Resonant atoms and molecules on the four-dimensional hypercubic lattice at filling 1

Each site of the infinite four-dimensional hypercubic lattice holds any number of atoms a and molecules b, with n = n_a + 2n_b. A site has 8 neighbours.
H = −Σ_⟨ij⟩ K_ij + Σ u_i, with K_ij = a_i†a_j + ½b_i†b_j + h.c. and u = 10n(n − 1) + 10n_b − 5(b†a² + h.c.).
Bound e, the lowest energy per site at mean density ⟨n⟩ = 1.

Bounds and percentage ranges are rounded outwards (lower ends down, upper ends up). Gaps and other percentages come from the printed numbers.

Anderson's bound writes H as a sum of overlapping cluster Hamiltonians h, each at least its lowest level. Single bonds need no chemical potential here. Each h conserves N = Σ n, so small N can be diagonalized (levels at or near the minimum are rounded down, to certified floors). For the tail of large N, h is bounded by a sum of one-site floors, since ±K_ij ≤ n_i + n_j, and b†a² + h.c. ≤ 4n_b + ¼n_a(n_a − 1) gives u ≥ −(55/4)n + (35/4)n².
A bond has h = −K₁₂ + (1/8)(u₁ + u₂). On |b, 0⟩, |a, a⟩, |a², 0⟩ (symmetrized) it is [13/4, 0, −(5/8)√2; 0, 0, −2; −(5/8)√2, −2, 5/2]. For N = 0…4 the lowest levels are 0, −1, −1.1515, −0.151, 1.91. For whole n the floor is 1.09375n² − 2.71875n ≥ 3n − 7.3125 on each end, so h ≥ 3N − 14.625, which is at least 0.375 from N = 5 on. So e ≥ 4 × (−1.1515) ≥ −4.606.

Trial states bound e from above. The best Gutzwiller product of one-site states that was found has probabilities P(0), P(1), … ≈ 0.182, 0.644, 0.165, 0.009, <0.001, … with |⟨a⟩| = 0.86 and |⟨b⟩| = 0.06. From its unrounded amplitudes, on-site energy 3.3397 and hopping −5.8836 give e ≤ −2.543. Products of clusters of 2 sites, holding 1/8 of the bonds, give −2.556. Those of 3 sites, holding 1/6 of the bonds, give −2.560.

In the table, a cluster's bonds first have equal weights within a class, each with its share of its ends. Then each u, n and bond gets its own weight. The chemical potential is optimized for every entry. Sectors up to the listed N are certified one by one, on symmetric states, which hold the lowest level by Perron–Frobenius. Gaps from the reweighted bounds to −2.560 are relative to T = 5.89, the size of the hopping energy in the cluster product.
clusters | sites | N ≤ | states in the largest sector | e ≥ (equal) | e ≥ (reweighted) | gap | seconds
bonds | 2 | 18 | 195 | −4.606 | −4.606 | 35% | 0.1
pairs of adjacent bonds | 3 | 8 | 158 | −3.912 | −3.857 | 22% | 0.2
4-rings | 4 | 10 | 432 | −3.578 | −3.578 | 17% | 0.1

At the optimum the 4-site cluster has N = 4, and P(n) ≈ 0.149, 0.706, 0.141, 0.004, <0.001, …, against 0.182, 0.646, 0.164, 0.008, <0.001, … in the cluster product. Thus −3.578 ≤ e ≤ −2.560, and the Gutzwiller bound is too high by 0.28% to 18% of T.

With the hopping scaled by s, using reweighted 4-rings:
s | e ≥ | Gutzwiller e ≤
1/4 | −0.225 | 0.000
1/2 | −0.938 | −0.177
3/4 | −2.110 | −1.177
5/4 | −5.210 | −4.085
3/2 | −6.935 | −5.729
2 | −10.544 | −9.202
As e is concave in s, the true hopping energy at s = 1 is at least (−10.544 + 2.56)/1 = −7.984 and at most (−2.56 + 0.938)/0.5 = −3.244.